One electron in HeH₃⁴⁺, with neighbouring nuclei 0.5 bohr apart

Nuclei of charges 2, 1, 1 and 1 are fixed with the last three 0.5 bohr from the first, along x, −x and y. In atomic units and in the continuum, an electron has h = −∇²/2 − Σ Zₖ/rₖ. Bound its lowest level E.

Final and intermediate bounds are rounded outwards (lower ones down, upper ones up), with their coefficients and those of P rounded in the safe direction and distances between nuclei down. Gaps come from the printed bounds.

1. The united atom. With kinetic shares 2/5, 1/5, 1/5, 1/5, h is an average of atoms of charge 5, so E ≥ −5²/2 = −12.5.

2. One function on each nucleus. With K = (κ² − ∇²)/2, each 1/rₖ is K/κ on e^(−κrₖ) and at most K/(2κ) on its K-orthogonal complement (Coulomb Sturmians). In K's inner product their normalized overlap is S = (1 + κd)e^(−κd) at distance d. So h's nth level is at least −κ²/2 if Σ Zₖ + λₙ ≤ 2κ, where λₙ is the nth largest eigenvalue of SₖₗZₗ.
At κ = 3.89, S is at most 0.4211 (d = 0.5), 0.2397 (d = 0.5√2) and 0.1000 (d = 1), and λ₁ is at most the largest row sum with the weights 1, 0.6, 0.6, 0.64:
nucleus 1: 2 + 1.84·0.4211 ≤ 2.775
nuclei 2 and 3: 1 + (2·0.4211 + 0.64·0.2397 + 0.6·0.1000)/0.6 ≤ 2.760
nucleus 4: 1 + (2·0.4211 + 1.2·0.2397)/0.64 ≤ 2.766
As 5 + 2.775 ≤ 2·3.89, E ≥ −3.89²/2 ≥ −7.567.

3. Sharing between pairs of nuclei. Take a charge 1/2 from each end of 1–2, 1–3, a charge 1 from each end of 1–4 and a charge 1/2 from each end of 2–3, and share the kinetic energy in proportion to charge. That makes h an average of diatomics h′ with charges 5/2 and 5/2. Let R be a diatomic's length, and r₁ and r₂ the distances to its ends. Put ξ = (r₁ + r₂)/R, η = (r₂ − r₁)/R, x = η² and ψ = (ξ + c)^σ·e^(−pξ)P(x), with σ = 5R/(2p) − 1. Then h′ψ/ψ + 2p²/R² = (GP/P − f)/(2r₁r₂), where y = 1/(ξ + c),
f = σ[2pc + σ + 1 − 2(p(c² − 1) + cσ)y + (σ − 1)(c² − 1)y²] and GP = (1 − x)(p²P − 2P′ − 4xP″) + 4xP′.
By Barta's inequality, P > 0 and GP ≥ P·max f prove that h′ is at least −2p²/R². P comes from the power series, and a polynomial is nonnegative on [0, 1] if its coefficients' running sums are.
R = 0.5, p = 1.03: σ = 2.5/2.06 − 1 ≈ 0.21359, and c = 0.9 gives f ≤ 0.656 + 0.002y + 0.032y² ≤ 0.666 for 0 < y ≤ 1/1.9. P = 1 + 0.19x + 0.01x² has GP − 0.666P = 0.0149 + 0.034131x + 0.002378x² − 0.010609x³, with running sums 0.0149, 0.049031, 0.051409, 0.0408. So h′ ≥ −2·1.03²/0.5² ≥ −8.488.
R = 0.5, p = 1.03: σ = 2.5/2.06 − 1 ≈ 0.21359, and c = 0.9 gives f ≤ 0.656 + 0.002y + 0.032y² ≤ 0.666 for 0 < y ≤ 1/1.9. P = 1 + 0.19x + 0.01x² has GP − 0.666P = 0.0149 + 0.034131x + 0.002378x² − 0.010609x³, with running sums 0.0149, 0.049031, 0.051409, 0.0408. So h′ ≥ −2·1.03²/0.5² ≥ −8.488.
R = 1, p = 1.77: σ = 5/3.54 − 1 ≈ 0.41243, and c = 0.9 gives f ≤ 1.897 − 0.028y + 0.047y² ≤ 1.897 for 0 < y ≤ 1/1.9. P = 1 + 0.617x + 0.111x² has GP − 1.897P = 0.0019 − 0.0003497x + 0.4241856x² − 0.3477519x³, with running sums 0.0019, 0.0015503, 0.4257359, 0.077984. So h′ ≥ −2·1.77²/1² ≥ −6.266.
Hence E ≥ −0.4·8.488 − 0.4·8.488 − 0.2·6.266 ≥ −8.044.

4. A trial state. Put (1 + s)e^(−s) at the centre of charge, with s = 4.1r. Its kinetic energy is (3/14)·4.1², and its potential is 4.1·v(s), with v = 1/s − (1/s + 19/14 + 5s/7 + s²/7)e^(−2s).
Charge 2 at distance 0.1: s = 0.41 and v ≥ 0.62751.
Charge 1 at distance 0.4: s = 1.64 and v ≥ 0.47720.
Charge 2 at distance 0.5√1.04: s ≤ 2.0906 and v ≥ 0.41792.
So E ≤ (3/14)·4.1² − 4.1·(2·0.62751 + 0.47720 + 2·0.41792) ≤ −6.926.

Result: −7.567 ≤ E ≤ −6.926. Relative to the trial state's total binding, 6.926, the gaps are 80.5% (united atom), 9.3% (Sturmians) and 16.1% (pairs of nuclei). A Gaussian basis gives −7.039 (uncertified), 0.528 above the lower bound and 0.113 below the upper. The nuclei repel by 6/0.5 + 2/(0.5√2) + 1 ≥ 15.828, so the total is at least 8.261, above the −2 of separated nuclei.

Second case. Nuclei of charges 2, 1, 1 and 1 are fixed with the last three 1.65 bohr from the first, along x, −x and y.

1. The united atom. As in the last case.

2. One function on each nucleus.
At κ = 3.51, S is at most 0.0208 (d = 1.65), 0.0026 (d = 1.65√2) and 0.0002 (d = 3.3), and λ₁ is at most the largest row sum with the weights 1, 0.041, 0.041, 0.042:
nucleus 1: 2 + 0.124·0.0208 ≤ 2.003
nuclei 2 and 3: 1 + (2·0.0208 + 0.042·0.0026 + 0.041·0.0002)/0.041 ≤ 2.018
nucleus 4: 1 + (2·0.0208 + 0.082·0.0026)/0.042 ≤ 1.996
As 5 + 2.018 ≤ 2·3.51, E ≥ −3.51²/2 ≥ −6.161.

3. A ball around each nucleus. For any vector field F, −∇² ≥ div F − F². Take F outward, of size Z(1 − x²) with x = r/a, in disjoint balls of radius a, and zero outside. In a ball that leaves the potential −W, with W ≤ Z²(1 − x²)²/2 + 2Zx/a + Σ Zₖ/(dₖ − ax), summed over the other nuclei at distances dₖ. That sum is convex, so it lies below its chord. The resulting quartic is convex for x ≥ 0.6, and below that x² − x⁴/2 ≥ 0.82x². Outside the balls the attraction is harmonic, so it peaks on a surface, where it's below W. Hence E ≥ −max W.
Nucleus 1, a = 0.9075: the chord runs from 3/1.65 ≤ 1.819 to 3/0.7425 ≤ 4.041, so
W ≤ 3.819 + 6.630x − 4x² + 2x⁴ ≤ max(3.819 + 0.6·6.630 − 0.36·3.28, 8.449) = 8.449.
Nuclei 2 and 3, a = 0.7425: the chord runs from 2/1.65 + 1/2.333 + 1/3.3 ≤ 1.944 to 2/0.9075 + 1/1.5905 + 1/2.5575 ≤ 3.224, so
W ≤ 2.444 + 3.974x − x² + x⁴/2 ≤ max(2.444 + 0.6·3.974 − 0.36·0.82, 5.918) = 5.918.
Nucleus 4, a = 0.7425: the chord runs from 2/1.65 + 2/2.333 ≤ 2.070 to 2/0.9075 + 2/1.5905 ≤ 3.462, so
W ≤ 2.57 + 4.086x − x² + x⁴/2 ≤ max(2.57 + 0.6·4.086 − 0.36·0.82, 6.156) = 6.156.
So E ≥ −8.449.

4. A trial state. Put e^(−s) at nucleus 1, with s = 2r. Its kinetic energy is (1/2)·2², and its potential is 2·v(s), with v = 1/s − (1/s + 1)e^(−2s).
Charge 2 at the centre: v = 1.
Charge 3 at distance 1.65: s = 3.3 and v ≥ 0.30125.
So E ≤ (1/2)·2² − 2·(2 + 3·0.30125) ≤ −3.807.

Result: −6.161 ≤ E ≤ −3.807. Relative to the trial state's total binding, 3.807, the gaps are 228% (united atom), 61.8% (Sturmians) and 122% (balls). The nuclei repel by 6/1.65 + 2/(1.65√2) + 1/3.3 ≥ 4.796, so the total is at least −1.365, above the −2 of separated nuclei.

Third case. Nuclei of charges 2, 1, 1 and 1 are fixed with the last three 3 bohr from the first, along x, −x and y.

1. The united atom. As in the last case.

2. A ball around each nucleus.
Nucleus 1, a = 1.65: the chord runs from 3/3 = 1 to 3/1.35 ≤ 2.223, so
W ≤ 3 + 3.648x − 4x² + 2x⁴ ≤ max(3 + 3.648²/(4·3.28), 4.648) = 4.648.
Nuclei 2 and 3, a = 1.35: the chord runs from 2/3 + 1/4.242 + 1/6 ≤ 1.070 to 2/1.65 + 1/2.892 + 1/4.65 ≤ 1.773, so
W ≤ 1.57 + 2.185x − x² + x⁴/2 ≤ max(1.57 + 0.6·2.185 − 0.36·0.82, 3.255) = 3.255.
Nucleus 4, a = 1.35: the chord runs from 2/3 + 2/4.242 ≤ 1.139 to 2/1.65 + 2/2.892 ≤ 1.904, so
W ≤ 1.639 + 2.247x − x² + x⁴/2 ≤ max(1.639 + 0.6·2.247 − 0.36·0.82, 3.386) = 3.386.
So E ≥ −4.648.

3. A trial state. Put e^(−s) at nucleus 1, with s = 2r. Its kinetic energy is (1/2)·2², and its potential is 2·v(s), with v = 1/s − (1/s + 1)e^(−2s).
Charge 2 at the centre: v = 1.
Charge 3 at distance 3: s = 6 and v ≥ 0.16665.
So E ≤ (1/2)·2² − 2·(2 + 3·0.16665) ≤ −2.999.

Result: −4.648 ≤ E ≤ −2.999. Relative to the trial state's total binding, 2.999, the gaps are 317% (united atom) and 55.0% (balls). The nuclei repel by 6/3 + 2/(3√2) + 1/6 ≥ 2.638, so the total is at least −2.01, which doesn't exclude binding below −2.